The ground-state spin of Mn₁₁ as a ring of 11 with second-neighbour bonds

All 11 sites are Mn³⁺ (s = 2). H = Σ J Sᵢ·Sⱼ over 22 bonds (model values, cm⁻¹):
J = 4 on 1–3, 1–10, 2–4, 2–11, 3–5, 4–6, 5–7, 6–8, 7–9, 8–10, 9–11
J = −4 on 1–2, 1–11, 2–3, 3–4, 4–5, 5–6, 6–7, 7–8, 8–9, 9–10, 10–11
Without diagonalizing, which total spin from 0 to 22 has the least energy E(S)? M is the total Sᶻ.

Bounds are rounded outwards (lower ones down, upper ones up). Differences and the percentage come from the printed bounds.

Lieb–Mattis fails on the loop 1–2–3–1, with its 1 antiferromagnetic bond. A best collinear state turns 2, 3, 6, 7 down and frustrates 1–2, 1–10, 3–4, 5–6, 7–8, 8–10, 9–11, for an energy −352 + 2×112 = −128 and |M| = 6. Others tie with it at |M| = 2.

S(A) sums the spins on the sites A, and a ⊗ b → c gives the sizes of two spins and of their sum. In a coupled state Sᵢ acts as gᵢS(A) (projection theorem), with g = 1 at first. Joining A to B adds the energy K times the product S(A)·S(B), where K = Σ J gᵢgⱼ over the bonds between them:
  Align S(1,8) to 4: g = 1/2.
  Align S(4,11) to 4: g = 1/2.
  Align S(5,9) to 4: g = 1/2.
  S(5,9) with S₇, 4 ⊗ 2 → 2: product (6 − 20 − 6)/2 = −10, K = 2×4×(1/2) = 4, energy −40; g scales by (20 − 10)/6 = 5/3 and −2/3.
  S₂ with S(4,11), 2 ⊗ 4 → 2: product (6 − 6 − 20)/2 = −10, K = 2×4×(1/2) = 4, energy −40; g scales by (6 − 10)/6 = −2/3 and 5/3.
  S(2,4,11) with S₆, 2 ⊗ 2 → 1: product (2 − 6 − 6)/2 = −5, K = 4×(5/6) = 10/3, energy −50/3; g scales by 1/2 and 1/2.
  S(1,8) with S(2,4,6,11), 4 ⊗ 1 → 3: product (12 − 20 − 2)/2 = −5, K = −4×(−1/3)×(1/2) − 4×(5/12)×(1/2) + 4×(1/2)×(1/2) = 5/6, energy −25/6; g scales by (20 − 5)/12 = 5/4 and −1/4.
  S(1,2,4,6,8,11) with S₁₀, 3 ⊗ 2 → 1: product (2 − 12 − 6)/2 = −8, K = 2×4×(5/8) − 4×(−5/48) = 65/12, energy −130/3; g scales by (12 − 8)/2 = 2 and −1.
  S(1,2,4,6,8,10,11) with S₃, 1 ⊗ 2 → 1: product (2 − 2 − 6)/2 = −3, K = 4×(5/4) − 4×(1/6) − 4×(−5/24) = 31/6, energy −15.5; g scales by (2 − 3)/2 = −1/2 and 3/2.
  S(1,2,3,4,6,8,10,11) with S(5,7,9), 1 ⊗ 2 → 1: product (2 − 2 − 6)/2 = −3, K = 11/3, energy −11.
So min E ≤ −2×40 − 50/3 − 25/6 − 130/3 − 15.5 − 11 = −512/3, with S = 1. A matrix-product state certifies E(0) ≤ −214.03. Any sector with a lower bound above that is out.

Split H − 24M into solvable pieces, whose minima add up to a lower bound. M′ is a piece's own M:
  −4 S₁·S₂ is least at 2 ⊗ 2 → 4: 4×(−4) = −16; likewise S₁·S₁₁, S₂·S₃, S₃·S₄, S₄·S₅, S₅·S₆, S₆·S₇, S₇·S₈, S₈·S₉, S₉·S₁₀ and S₁₀·S₁₁
  4 S₁·S₃ − 12M′ is least at 2 ⊗ 2 → 2: 4×(−3) − 12×2 = −36; likewise S₁·S₁₀, S₂·S₄, S₂·S₁₁, S₃·S₅, S₄·S₆, S₅·S₇, S₆·S₈, S₇·S₉, S₈·S₁₀ and S₉·S₁₁
The pieces' fields total 2×12 = 24 on every site. The sum is −11×16 − 11×36 = −572, so at M = S, E(S) ≥ −572 + 24S. That reaches −214.03 at S ≈ 14.92, and excludes S ≥ 15.

A moment bound minimizes ⟨H⟩ requiring only ⟨O†O⟩ ≥ 0 for spin polynomials O of a given degree (at degree 3, scalars and vectors on connected sites), and that S² acts as S(S+1) in the moments used. Optimality adds two facts about a sector's lowest state: ⟨[H, Sᵢ·Sⱼ×Sₖ]⟩ = 0, and ⟨[O, [H, O]]⟩ ≥ 0 for O = Σ c Sᵢ·Sⱼ. Certified bounds on E(S) (costs are for S = 0), with a dash where one wasn't run:
S | multiplets | degree 1 (5 moments, <0.1 s) ≥ | degree 2 (95, 0.1 s) ≥ | + optimality (95, 0.2 s) ≥ | + degree 3 (650, 1 s) ≥ | trial ≤
0 | 86,725 | −282.56 | −220.11 | −219.13 | −215.25 | −214.03
1 | 249,700 | −281.78 | −219.44 | −218.44 | −214.47 | −212.66
2 | 383,251 | −280.22 | −218.01 | −216.99 | −212.82 | –
3 | 473,935 | −277.89 | −215.80 | −214.72 | −210.27 | –
4 | 515,955 | −274.77 | −212.75 | – | – | –
5 | 511,445 | −270.88 | −208.85 | – | – | –
6 | 469,040 | −266.21 | −204.04 | – | – | –
7 | 401,291 | −260.76 | −198.23 | – | – | –
8 | 321,695 | −254.54 | −191.40 | – | – | –
9 | 242,110 | −247.53 | −183.59 | – | – | –
10 | 171,115 | −239.75 | −174.85 | – | – | –
11 | 113,455 | −231.18 | −165.17 | – | – | –
12 | 70,411 | −221.84 | −154.52 | – | – | –
13 | 40,755 | −211.73 | – | – | – | –
14 | 21,890 | −200.83 | – | – | – | –
The spins not listed are already excluded.

Degree 1 removes S = 13 and 14; degree 2 removes S = 4 to 12; optimality removes none; degree 3 removes S = 2 and 3. E(0) is enclosed to 1.22 cm⁻¹ (0.57% of 214.03). The bounds don't decide between S = 0 and 1. The trial energy for S = 1 is 1.37 cm⁻¹ above that for 0, and E(1) is enclosed to 1.81. The collinear 2 and 6 are ruled out.

Uncertified, symmetrized ⟨Sᵢ·Sⱼ⟩ at S = 0 in the last relaxation (trial state in brackets), for one bond of each symmetry class: 1.44 (1.47) on 1–2, −3.46 (−3.39) on 1–3.